Bosons with frustrated hopping on the kagome lattice at filling 1/3

Each site of the infinite kagome lattice (corner-sharing triangles) holds any number of bosons, n = b†b. A site has 4 neighbours.
H = Σ_⟨ij⟩ K_ij + Σ u_i, with K_ij = b_i†b_j + h.c. and u = 2n(n − 1).
Bound e, the lowest energy per site at mean density ⟨n⟩ = 1/3.

Bounds and percentage ranges are rounded outwards (lower ends down, upper ends up). Gaps and other percentages come from the printed numbers.

Anderson's bound writes H as a sum of overlapping cluster Hamiltonians h, each at least its lowest level. A chemical potential handles the density: replacing u by v = u + 4n shifts e by 4/3. Each h conserves N = Σ n, so small N can be diagonalized (levels at or near the minimum are rounded down, to certified floors). For the tail of large N, h is bounded by a sum of one-site floors, since ±K_ij ≤ n_i + n_j.
A bond has h = K₁₂ + ¼(v₁ + v₂). On |0, 2⟩, |1, 1⟩, |2, 0⟩ it is [3, √2, 0; √2, 2, √2; 0, √2, 3]. For N = 0…2 the lowest levels are 0, −0.0001, 0.438. For whole n the floor is 0.5n² − 0.5n ≥ 0 on each end, so h ≥ 0 for all N. So e ≥ −4/3 + 2 × (−0.0001) ≥ −1.334.

For the star of bonds around a site, let h be 0.54u + 1.71n at the centre, plus the mean of 0.46u + 1.68n + 2K over its 4 neighbours. For N = 0…6 the lowest levels are 0, −0.125, −0.1253, −0.018, 0.193, 0.511, 0.939. For whole n the floor is 1.08n² − 1.37n ≥ 0.3n − 0.59 on the centre and 0.23n² − 0.31n ≥ 0.3n − 0.38 on each of 4 tips, so h ≥ 0.3N − 2.11, which is at least −0.01 from N = 7 on. The stars add up to H with u replaced by u + 3.39n, so e ≥ −1.13 − 0.1253 ≥ −1.256.

Trial states bound e from above. The best Gutzwiller product of one-site states that was found has probabilities P(0), P(1), … ≈ 0.682, 0.303, 0.015, <0.001, … with |⟨b⟩| = 0.55; its phases are optimized over a 3-site cell. From its unrounded amplitudes, on-site energy 0.062 and hopping −0.6106 give e ≤ −0.548. Products of clusters of 2 sites, holding 1/4 of the bonds, give −0.552. Those of 3 sites, holding 1/2 of the bonds, give −0.556.

In the table, a cluster's bonds first have equal weights within a class, each with its share of its ends. Then each u, n and bond gets its own weight. The chemical potential is optimized for every entry. Sectors up to the listed N are certified one by one. A double star is a bond and every bond that touches it. A star's rim is the bonds among its tips. 'With all neighbours' adds every adjacent site, and all bonds among them. An asterisk means that the tail's floor is reached, so a higher N could do better. Gaps from the reweighted bounds to −0.556 are relative to T = 0.611, the size of the hopping energy in the cluster product.
clusters | sites | N ≤ | states in the largest sector | e ≥ (equal) | e ≥ (reweighted) | gap | seconds
bonds | 2 | 24 | 25 | −1.334 | −1.334 | 127% | 0.2
pairs of adjacent bonds | 3 | 4 | 15 | −1.334 | −1.334 | 127% | 0.07
triangles | 3 | 6 | 28 | −0.667 | −0.667 | 18% | 0.1
stars | 5 | 6 | 210 | −1.256 | −1.256 | 115% | 0.2
stars with their rims | 5 | 12 | 1820 | −0.667 | −0.634 | 13% | 7
double stars | 7 | 8 | 3003 | −1.167* | −1.038* | 79% | 14
bonds with all neighbours | 7 | 8 | 3003 | −1.091* | −1.038* | 79% | 14

Once averaged over the lattice's symmetries, a state has the same ⟨n⟩, ⟨u⟩ and ⟨K⟩ throughout each class, and reweighting exploits that. The optimum of the equally weighted stars with their rims has these uncertified averages:
part | averages | its best share of the class's u or K
α: 1 site of degree 4 | ⟨n⟩ = 0.00, ⟨u⟩ = 0.000 | 0.33
β: 4 sites of degree 2 | ⟨n⟩ = 0.48, ⟨u⟩ = 0.000 | 0.67
4 bonds α–β | ⟨K⟩ = 0.00 | 0.70
2 bonds β–β | ⟨K⟩ = −0.96 | 0.30
After reweighting, ⟨u⟩ = 0.019 on sites and ⟨K⟩ = −0.33 on bonds. Leaving the weights of n, of u or of the bonds unoptimized gives −0.636, −0.634 or −0.639. With all weights free, also making equivalent sites agree on every P(n) up to n = 4 adds nothing visible. At the reweighted optimum (−0.634) the 5-site cluster has N = 1 and 2 with weights 0.33 and 0.67, and P(n) ≈ 0.671, 0.324, 0.005, <0.001, … on a site of degree 4, against 0.680, 0.307, 0.013, <0.001, … in the cluster product. Thus −0.634 ≤ e ≤ −0.556, and the Gutzwiller bound is too high by 1.3% to 15% of T.

With the hopping scaled by s, using reweighted stars with their rims:
s | e ≥ | Gutzwiller e ≤ | its largest |⟨b⟩|
1/4 | −0.153 | −0.119 | 0.51
1/2 | −0.311 | −0.254 | 0.53
3/4 | −0.472 | −0.398 | 0.54
5/4 | −0.798 | −0.702 | 0.56
3/2 | −0.962 | −0.860 | 0.56
2 | −1.308 (limited by the tail) | −1.179 | 0.57
As e is concave in s, the true hopping energy at s = 1 is at least (−1.308 + 0.556)/1 = −0.752 and at most (−0.556 + 0.153)/0.75 < −0.537.